The first gap of the optical superlattice 2 cos 4x − 5 cos 6x

An atom on the infinite line has H = −d²/dx² + V with V = 2 cos 4x − 5 cos 6x, of period π, in recoil units. Bound the gap between bands 1 and 2.

Bounds are rounded outwards (lower ones down, upper ones up). Percentages, and bounds on the gap for this V, come from the printed numbers.

V is even, so by Floquet theory gap n lies between the levels aₙ and bₙ that grow out of cos nx and sin nx. Here they are a₁ and b₁, of antiperiod π. Subdividing the period proves V ≥ v = −6.13, against −7 from the amplitudes alone.

a₁ is the lowest level among cos x, cos 3x, cos 5x, …, where
V cos x = cos 3x − 1.5 cos 5x − 2.5 cos 7x
V cos 3x = cos x − 2.5 cos 3x + cos 7x − 2.5 cos 9x
V cos 5x = −1.5 cos x + cos 9x − 2.5 cos 11x
V cos 7x = −2.5 cos x + cos 3x + cos 11x − 2.5 cos 13x
Twice the mean of f(H − E)g, for f and g up to cos 7x, is the matrix

  [1 − E, 1, −1.5, −2.5]
  [1, 6.5 − E, 0, 1]
  [−1.5, 0, 25 − E, 0]
  [−2.5, 1, 0, 49 − E]

At E = 0.5909 its pivots in Gaussian elimination (exact in sign) are 0.409, 3.46, 15.0 and −0.00141. As one is negative, min–max gives a₁ < 0.5909. On the omitted waves H − E ≥ q² + v − E, where q ≥ 9 is the wave number. So the Schur complement is at least the matrix minus Σ uuᵀ/(q² + v − E), with u each wave's column of couplings. For the lower bound take E = 0.5873:

omitted | u | denominator
cos 9x | (0, −2.5, 1, 0) | 81 − 6.13 − 0.5873 = 74.2827
cos 11x | (0, 0, −2.5, 1) | 121 − 6.13 − 0.5873 = 114.2827
cos 13x | (0, 0, 0, −2.5) | 169 − 6.13 − 0.5873 = 162.2827

The entries that change are
(2, 2): 5.9127 − 6.25/74.2827 ≈ 5.828562
(2, 3): 0 + 2.5/74.2827 ≈ 0.033655
(3, 3): 24.4127 − 1/74.2827 − 6.25/114.2827 ≈ 24.344549
(3, 4): 0 + 2.5/114.2827 ≈ 0.021876
(4, 4): 48.4127 − 1/114.2827 − 6.25/162.2827 ≈ 48.365437

The pivots become 0.413, 3.41, 14.9 and 0.00307. As none is negative, a₁ ≥ 0.5873.

b₁ is the lowest level among sin x, sin 3x, sin 5x, …, where
V sin x = −sin 3x + 3.5 sin 5x − 2.5 sin 7x
V sin 3x = −sin x + 2.5 sin 3x + sin 7x − 2.5 sin 9x
V sin 5x = 3.5 sin x + sin 9x − 2.5 sin 11x
V sin 7x = −2.5 sin x + sin 3x + sin 11x − 2.5 sin 13x
Up to sin 7x the matrix is

  [1 − E, −1, 3.5, −2.5]
  [−1, 11.5 − E, 0, 1]
  [3.5, 0, 25 − E, 0]
  [−2.5, 1, 0, 49 − E]

At E = 0.2954 its pivots are 0.705, 9.79, 4.80 and −0.0216. As one is negative, b₁ < 0.2954. For the lower bound take E = 0.2922:

omitted | u | denominator
sin 9x | (0, −2.5, 1, 0) | 81 − 6.13 − 0.2922 = 74.5778
sin 11x | (0, 0, −2.5, 1) | 121 − 6.13 − 0.2922 = 114.5778
sin 13x | (0, 0, 0, −2.5) | 169 − 6.13 − 0.2922 = 162.5778

The entries that change are
(2, 2): 11.2078 − 6.25/74.5778 ≈ 11.12399
(2, 3): 0 + 2.5/74.5778 ≈ 0.03352
(3, 3): 24.7078 − 1/74.5778 − 6.25/114.5778 ≈ 24.63984
(3, 4): 0 + 2.5/114.5778 ≈ 0.02182
(4, 4): 48.7078 − 1/114.5778 − 6.25/162.5778 ≈ 48.66063

The pivots become 0.708, 9.71, 4.78 and 0.0111. As none is negative, b₁ ≥ 0.2922.

So 0.2919 ≤ a₁ − b₁ ≤ 0.2987. With other numbers of waves in each sector:

waves | b₁ | a₁ | uncertainty/gap | time
1 | [−0.2, 1.1] | [0.33, 1.01] | 671% | 2 ms
2 | [0.12, 0.91] | [0.53, 0.83] | 369% | 2 ms
3 | [0.27, 0.42] | [0.56, 0.74] | 112% | 2 ms
4 | [0.2922, 0.2954] | [0.5873, 0.5909] | 2.3% | 2 ms
5 | [0.2923, 0.2939] | [0.58755, 0.58777] | 0.62% | 3 ms
6 | [0.292428, 0.292516] | [0.58756, 0.58769] | 0.074% | 2 ms
7 | [0.2924313, 0.2924326] | [0.5875676, 0.5875690] | 0.00091% | 2 ms

The gap therefore lies in [0.2951350, 0.2951377]. Against a₁ ≈ 0.587568, the upper bound from four waves, 0.590896, is 0.003328 too high and the lower one, 0.587309, is 0.000259 too low. Using the smallest denominator throughout would leave it 0.000439 too low. Aronszajn's projection of V − v on the same waves leaves it 0.000142 too low.

A band's Wannier function is centred on x = 0 if its two edges have the same parity, and on π/2 otherwise (Kohn, Zak). Certified with up to 24 waves, and rounded outwards:

band | bottom | top | centre
1 | a₀ ≥ −0.49 | b₁ ≤ 0.30 | π/2
2 | a₁ ≥ 0.58 | b₂ ≤ 2.40 | π/2
3 | a₂ ≥ 4.37 | a₃ ≤ 6.59 | 0

Changing one amplitude:

amplitude of cos 6x | a₁ − b₁
5 | [−0.296, −0.295]
0 | 0, as the period shortens
−2.5 | [0.152, 0.153]
−5 | [0.295, 0.296]
−10 | [0.518, 0.519]
−15 | [0.635, 0.636]